Ground-state bootstrap of coupled anharmonic modes

On the whole of ℝ², with ħ = 1, H = ½(p_x² + p_y²) + V and
  V = −x² + 0.1x⁴ + 0.5y² + 0.5y⁴ + 0.1x²y.
Bound the ground energy E₀ on both sides.

Bounds, including derived ones, are rounded outwards (lower ones down, upper ones up). Widths, growth factors and percentages come from the printed numbers, and keep two significant digits.

The ground state is invariant under x → −x. The partial derivatives of V are
  V_x = 0.4x³ + 0.2xy − 2x
  V_y = 2y³ + 0.1x² + y
Stationarity, ⟨[H, O]⟩ = 0, gives
  O = xp_x: ⟨p_x²⟩ = 0.4⟨x⁴⟩ + 0.2⟨x²y⟩ − 2⟨x²⟩
  O = yp_y: ⟨p_y²⟩ = 2⟨y⁴⟩ + 0.1⟨x²y⟩ + ⟨y²⟩
  O = p_y: 2⟨y³⟩ + 0.1⟨x²⟩ + ⟨y⟩ = 0
So E₀ = ⟨ε⟩, with ε = 0.3x⁴ + 1.5y⁴ + 0.25x²y − 2x² + y².

Every state has ⟨O†O⟩ ≥ 0, and the ground state also has ⟨O†[H, O]⟩ ≥ 0, as O cannot lower its energy. For O = ∂_x + W, with a polynomial W, these are ⟨P⟩ ≥ 0 and ⟨N⟩ ≥ 0, where
  P = xV_x + W² − W_x, N = ½V_xx − 2WV_x + 0.5|∇W|², and likewise in the other variables.

From below:
  O = ∂_x + 0.1x: P₁ = 0.4x⁴ + 0.2x²y − 1.99x² − 0.1
  O = ∂_y − 0.1 + 1.3y + 0.1x² − 0.2y²: P₂ = 0.01x⁴ − 0.04x²y² + 2.04y⁴ + 0.36x²y − 0.52y³ − 0.02x² + 2.73y² + 0.14y − 1.29
  ε − 0.5P₁ − 0.5P₂ = 0.095x⁴ + 0.02x²y² + 0.48y⁴ − 0.03x²y + 0.26y³ − 0.995x² − 0.365y² − 0.07y + 0.695
This equals −2.07 + vᵀGv, where the positive pivots of G's Gaussian elimination show that it is a sum of squares:
  v = (y², x², y, 1), G = [0.48, 0.01, 0.13, −0.26; 0.01, 0.095, −0.015, −0.4975; 0.13, −0.015, 0.155, −0.035; −0.26, −0.4975, −0.035, 2.765], pivots ≈ 0.48, 0.095, 0.12, 0.042
Hence E₀ ≥ −2.07.

From above:
  O = ∂_x + 0.5x: N₃ = −0.4x⁴ − 0.2x²y + 2.6x² + 0.1y − 0.875
  O = ∂_y + 2.1y: N₄ = −8.4y⁴ − 0.42x²y − 1.2y² + 2.705
  −ε − 0.8N₃ − 0.3N₄ = 0.02x⁴ + 1.02y⁴ + 0.036x²y − 0.08x² − 0.64y² − 0.08y − 0.1115
This equals −0.34 + vᵀGv:
  v = (y², x², y, 1), G = [1.02, 0, 0, −0.34; 0, 0.02, 0.018, −0.04; 0, 0.018, 0.04, −0.04; −0.34, −0.04, −0.04, 0.2285], pivots ≈ 1.0, 0.020, 0.024, 0.034
Hence E₀ ≤ 0.34.

Give weight 1 to x and y and weight 2 to each momentum. Both conditions, for all O up to a total weight, and stationarity, for products of two such O, form a semidefinite program in the moments. Its least and greatest ⟨H⟩ bound E₀, and its duals are checked exactly. The width between the bounds is relative to the zero-point energy, E₀ − min V ≈ 1.70.

constraints | free moments | lower | upper | width | seconds
⟨V⟩ with position moments only | 8 | −2.6113 | none | — | 0.02
weight 2, without ⟨O†[H, O]⟩ ≥ 0 | 7 | −1.93 | none | — | 0.03
weight 2 (8 operators) | 10 | −1.93 | 0.13 | 1.2 | 0.04
weight 3 (16 operators) | 20 | −1.02 | −0.07 | 0.56 | 0.07
weight 4 (30 operators) | 30 | −0.9187 | −0.61 | 0.18 | 0.2
weight 5 (50 operators) | 48 | −0.91081 | −0.894 | 0.0099 | 0.6
weight 6 (80 operators) | 65 | −0.909976 | −0.9037 | 0.0037 | 2
weight 7 (120 operators) | 93 | −0.9099058 | −0.90962 | 1.7×10⁻⁴ | 13
weight 8 (175 operators) | 119 | −0.90990351 | −0.90990301 | 2.9×10⁻⁷ | 50

Trial states give E₀ ≤ −0.9055 (Hartree product) and E₀ ≤ −0.90990340 (44 oscillator states a variable). The bootstrap's upper bound passes the first at weight 7.

With constraints left out at weight 6, each bound's distance from the opposite end of the best interval, [−0.90990351, −0.90990340], grows by the factor in brackets:

restriction | lower | upper
momenta appear in no product | −1.11 (×2800) | −0.01 (×150)
no O above weight 2 mixes variables | −0.9113 (×19) | −0.898 (×1.9)
⟨O†O⟩ only without momenta | −0.91007 (×2.3) | −0.9032 (×1.1)
⟨O†[H, O]⟩ ≥ 0 only to weight 5, stationarity kept | −0.91080 (×12) | −0.894 (×2.6)
no O of weight 6 acts on y | −0.909996 (×1.3) | −0.9032 (×1.1)

The same constraints bound other means. The further columns are uncertified.

mean of | certified at weight 6 | a loose optimum at weight 2, without ⟨O†[H, O]⟩ ≥ 0 | Hartree product state
y | [−0.1669, −0.1649] | −0.16 | −0.17
x² | [4.458, 4.512] | 5.10 | 4.46
y² | [0.32963, 0.33006] | 0.39 | 0.33
x²y² | [1.493, 1.513] | 1.99 | 1.46
x⁴ | [24.79, 25.17] | 26.04 | 24.76
p_x² | [0.834, 0.878] | 0.049 | 0.84

The variance of y is at least 0.301, so the dipole sum rule makes its polarizability at least 4 × 0.301² ≥ 0.362. A Gaussian with variances 0.27 and 0.29, centred at (−2.1, −0.16), gives E₀ ≤ −0.8732, above the best upper bound by 2.2% of the zero-point energy. The harmonic approximation min V + ½Σω, with min V ≈ −2.61122 and ω ≈ 1.3601, 2.0612, gives −0.90057, which is provably too high.